Orientation of fluorogermane in 100 kV/cm and 5000 GW/cm²

Treat fluorogermane (SMILES [F][GeH3]) as a rigid symmetric top with B = 9.813 GHz. A static field of 100 kV/cm acts on its dipole of 2.28 D, and a nonresonant laser of 5000 GW/cm², polarized along that field, acts on its polarizability anisotropy of −0.33 Å³ (B3LYP/def2-SVPD). The coupling is 0.5034 GHz per D·kV/cm and 0.3163 GHz per Å³·GW/cm². In units of B, rounded, with constants dropped and nuclear spin ignored,

H = J² − 11.7 cos θ + 53.2 cos²θ,

where θ is the angle between axis and field. The angular momentum J has projection M = 0 on the field and K = 1 on the axis. Bound the lowest energy E in this sector, and its ⟨cos θ⟩. All claims are about this model, not about experiment.

Bounds, including derived ones and the tabulated min U and max U, are rounded outwards (lower ones down, upper ones up). Slacks come from the printed numbers.

Put c = cos θ and write the state's θ dependence as (1 − c²)^(1/2)f(c). Then H takes f to −(1 − c²)f″ + 4cf′ + (2 − 11.7c + 53.2c²)f. Dropping the derivatives gives E ≥ 1.35, from c = 0.11. The field-free state f = 1 has ⟨c⟩ = 0 and ⟨c²⟩ = 0.2, so E ≤ 12.640.

For f = exp(∫W dc) the local energy is

U = 2 − 11.7c + 53.2c² + 4cW − (1 − c²)(W′ + W²),

and Barta's inequalities put E between its least and greatest values on [−1, 1]. The least is concave in W, so finding a good polynomial W is a convex problem.

W = 0.822 − 5.4c gives U ≈ 6.7243 + 0.4656c − 2.2843c² − 8.8776c³ + 29.16c⁴, with minima 6.647 at c = −0.16 and 6.654 at c = 0.31.

W = 0.8241 − 5.572c + 0.43c² − 2.1c³ gives U ≈ 6.89286 − 0.07983c + 0.56323c² + 1.64937c³ − 6.53139c⁴ − 6.44714c⁵ + 19.1773c⁶ − 1.806c⁷ + 4.41c⁸, with minima 6.8906 at c = −0.38, 6.8904 at c = 0.06 and 6.8921 at c = 0.48.

W = 0.8237 − 5.5977c + 0.4024c² − 2.005c³ + 0.363c⁴ − 1.45c⁵ gives U ≈ 6.919218 + 0.011651c − 0.092177c² − 0.451185c³ + 2.00545c⁴ + 3.162218c⁵ − 10.388788c⁶ − 5.443694c⁷ + 14.599228c⁸ − 1.56989c⁹ + 3.843769c¹⁰ − 1.0527c¹¹ + 2.1025c¹², with minima 6.91811 at c = −0.51, 6.91754 at c = −0.13, 6.91756 at c = 0.24 and 6.91765 at c = 0.6.

In the table, Ritz's upper bound uses a polynomial f of one degree more than W. Degree 25 gives E ≤ 6.92344191, which is 5.72 below the field-free state's energy. Slack is the distance from min U up to that bound, relative to 5.72. The moments are those of the dual optimum, an uncertified distribution on the lowest points of U.

degree of W | min U | slack | max U | Ritz | ⟨c⟩ | ⟨c²⟩ | time
0 | 1.3 | 98% | 67 | 11.1 | 0.102 | 0.010 | 30 ms
1 | 6.64 | 5.0% | 43 | 7.73 | 0.116 | 0.078 | 50 ms
2 | 6.65 | 4.8% | 43 | 7.31 | 0.115 | 0.078 | 50 ms
3 | 6.890 | 0.58% | 32 | 6.996 | 0.116 | 0.080 | 80 ms
5 | 6.9175 | 0.10% | 25 | 6.9263 | 0.116 | 0.081 | 100 ms
7 | 6.9221 | 0.023% | 20 | 6.923493 | 0.116 | 0.081 | 200 ms
10 | 6.92313 | 0.0055% | 18 | 6.92344192 | 0.116 | 0.081 | 400 ms

The state of degree 25 has ⟨c⟩ = 0.116 and ⟨c²⟩ = 0.081. Altogether 6.92313 ≤ E ≤ 6.92344191, or about 67.94 GHz for fluorogermane. Barta's lower bound is closer than Ritz's upper one at degree 1, 2 and 3. The constant W = 11.7/4 would make U flat, and the bound exact, if the cos²θ coupling were W² ≈ 8.56 in place of −53.2.

E is concave in the coupling x = 11.7 of cos θ, with slope −⟨cos θ⟩. Lower bounds on either side (each from its own W), with the Ritz bound at x (rounded up), therefore enclose the slope. W of degree 0 gives E ≥ 0 at x = −18.3 and E ≥ −6 at 41.7, so (−7)/30 ≤ ⟨cos θ⟩ ≤ (7 + 6)/30, or −0.24 ≤ ⟨cos θ⟩ ≤ 0.44. W of degree 1 gives E ≥ 7.3 at x = 1.7 and E ≥ 4.9 at 21.7, so (7.3 − 7)/10 ≤ ⟨cos θ⟩ ≤ (7 − 4.9)/10, or 0.03 ≤ ⟨cos θ⟩ ≤ 0.21. W of degree 10 gives E ≥ 6.9573 at x = 11.4 and E ≥ 6.8879 at 12, so (6.9573 − 6.9235)/0.3 ≤ ⟨cos θ⟩ ≤ (6.9235 − 6.8879)/0.3, or 0.1126 ≤ ⟨cos θ⟩ ≤ 0.1187. The mean dipole of fluorogermane along the field is between 0.256 and 0.271 D.

Gaps and ratios use the printed bounds unless stated. Intermediate decimals and uncertified values are each rounded from full precision. The final lower bound is the table's at degree 10.